Pairing of 33 active electrons in levels of a periodic 6×6 tight-binding lattice: quasi-spin bounds

Above four frozen levels, the model keeps five levels at ε = 0, 1, 2, 3, 4 (in model units), with room for 10, 4, 4, 4, 1 time-reversed pairs. Of the 33 electrons, one in level 2 stays unpaired (seniority 1), and its fixed energy 1 is left out. With p_j pairs in level j, and S₊ = Σ S_j₊ creating a pair in any state,
H = 2 p₂ + 4 p₃ + 6 p₄ + 8 p₅ − G S₊S₋, G = 0.1.
Bound the lowest energy E in this sector.

Bounds are rounded outwards (lower ones down, upper ones up), and the terms that go into them to the safe side. Gaps come from the printed numbers, unless stated otherwise.

Blocking leaves Ω = 10, 3, 4, 4, 1 places for 16 pairs. The levels are quasi-spins 5, 3/2, 2, 2, 1/2, with S_j₊S_j₋ = p_j(Ω_j − p_j + 1). The Fermi sea p = (10, 3, 3, 0, 0) gives E ≤ 18 − 0.1·(10·1 + 3·1 + 3·2) = 16.1. The total quasi-spin is ≤ 11, so its Casimir gives S₊S₋ ≤ 16·7 = 112 and E ≥ 18 − 0.1·112 = 6.8. The state φ that attains 112 fills each level to 8/11, and has energy (8/11)·54 − 11.2 ≤ 28.073.

Schur complement. The state φ draws 16 of 22 places without replacement, so its energy variance is (16·6/21)·[284/22 − (54/22)²] ≤ 31.4711. Orthogonal to φ the quasi-spin is ≤ 10, so S₊S₋ ≤ 15·6 and H ≥ 18 − 0.1·90 = 9. With φ's energy rounded down, the lower root of (28.0727 − E)(9 − E) = 31.4711 gives E ≥ 7.472.

Cauchy–Schwarz. Here the hole ordering S₊S₋ = S₋S₊ + 10 does better. With weights w = 0.19, 0.09, 0.28, 0.3, 0.14 of sum 1, S₋S₊ ≤ Σ S_j₋S_j₊/w_j, so H ≥ Σ f_j(p_j) − 1 with convex f_j:
f₁ = −(0.1/0.19)(p + 1)(10 − p), increments −4.211, −3.158, −2.105, −1.053, …, 5.263
f₂ = 2 p − (0.1/0.09)(p + 1)(3 − p), increments 0.889, 3.111, 5.333
f₃ = 4 p − (0.1/0.28)(p + 1)(4 − p), increments 3.286, 4.000, 4.714, 5.429
f₄ = 6 p − (0.1/0.3)(p + 1)(4 − p), increments 5.333, 6.000, 6.667, 7.333
f₅ = 8 p − (0.1/0.14)(p + 1)(1 − p), increments 8.714
The 16 smallest increments end at 5.333 (next: 5.333) and give p = (10, 3, 3, 0, 0), so E ≥ 0 + 6 + 10.5714 − 1.3334 − 0.7143 − 1 ≥ 13.523.

Two-level pieces. Write H as a sum of four pieces, each with one step of the spectrum and a share of G, so that E is at least the sum of their minima. With q pairs above level k, a piece is tridiagonal in q, for two quasi-spins that Perron–Frobenius makes maximal.
k | piece | quasi-spins | q | lowest ≥
1 | 2 q − 0.006 S₊S₋ | 5, 6 | 6 to 12 | 11.6802
2 | 2 q − 0.041 S₊S₋ | 13/2, 9/2 | 3 to 9 | 4.2468
3 | 2 q − 0.052 S₊S₋ | 17/2, 5/2 | 0 to 5 | −2.0704
4 | 2 q − 0.001 S₊S₋ | 21/2, 1/2 | 0 to 1 | −0.0961
Piece 1 has diagonal (11.688, 13.64, 15.616, 17.616, 19.64, 21.688, 23.76) and off-diagonal −0.006·(√420, √720, √864, √840, √660, √360). Shifted by −11.6802, its pivots are 0.00780, 0.0213, 2.72, 5.92, 7.95, 10.0, 12 > 0.
Piece 3 has diagonal (−1.664, −0.6, 0.672, 2.152, 3.84, 5.736) and off-diagonal −0.052·(√160, √360, √504, √520, √360). Shifted by 2.0704, its pivots are 0.406, 0.406, 0.344, 0.258, 0.464, 5.7 > 0.
Piece 4 has diagonal (−0.096, 1.894) and off-diagonal −0.001·(√96). Shifted by 0.0961, its pivots are 0.000100, 1.0 > 0.
Summing all four, E ≥ 13.760.

Barta. No off-diagonal element of H is positive, so E is at least the least local energy Hψ/ψ of any ψ > 0. With the amplitude Π x_j^p_j on each placement of the 16 pairs, Hψ/ψ = Σ 2ε_j p_j − G[16 + (Σ p_j/x_j)(Σ (Ω_j − p_j) x_j)]. For x = 1, 0.717, 0.411, 0.111, 0.106, the five lowest of the 116 fillings p and the highest are
(10, 3, 3, 0, 0): 18 − 0.1·(16 + 21.4834·0.961) ≥ 14.335
(10, 2, 0, 4, 0): 28 − 0.1·(16 + 48.8255·2.467) ≥ 14.354
(7, 0, 4, 4, 1): 48 − 0.1·(16 + 62.2024·5.151) ≥ 14.359
(4, 3, 4, 4, 1): 54 − 0.1·(16 + 63.3865·6) ≥ 14.368
(6, 1, 4, 4, 1): 50 − 0.1·(16 + 62.5971·5.434) ≥ 14.384
(7, 3, 4, 1, 1): 36 − 0.1·(16 + 39.3595·3.333) ≥ 21.281
So E ≥ 14.335.

The projected BCS state (S₁₊ + 0.59 S₂₊ + 0.19 S₃₊ + 0.04 S₄₊ + 0.021 S₅₊)¹⁶|blocked⟩/16! has a squared norm of about 1.29×10⁻⁵, the t¹⁶ coefficient of (1 + t)¹⁰ (1 + 0.3481 t)³ (1 + 0.0361 t)⁴ (1 + 0.0016 t)⁴ (1 + 0.000441 t). It has ⟨p⟩ ≈ 9.89, 2.90, 2.91, 0.279, 0.0198 and, from unrounded values, Σ 2ε_j⟨p_j⟩ ≤ 19.27537 and ⟨S₊S₋⟩ ≥ 38.75655, so E ≤ 19.27537 − 0.1·38.75655 ≤ 15.3998. Barta's least and greatest local energies Hψ/ψ for a converged ψ > 0 (116 components, 10 ms) give 15.3573 ≤ E ≤ 15.3574, with ⟨p⟩ ≈ 9.89, 2.91, 2.92, 0.267, 0.0196. That upper bound is a gain of 0.7426 on the sea, of which this projected state misses 5.7%.

The column G = 0.1 gives the gap from each lower bound above to 15.3574, as a share of that gain. The other two use their own gains, and retuned, unrounded bounds.
method | G = 0.025 | G = 0.1 | G = 0.4 | time
Casimir | 7900% | 1152% | 89% | <1 ms
Schur | 10898% | 1062% | 55% | <1 ms
Cauchy–Schwarz | 1493% | 247% | 49% | 30 ms
two-level pieces | 1200% | 215% | 9.5% | 70 ms
Barta | 440% | 138% | 5.6% | 50 ms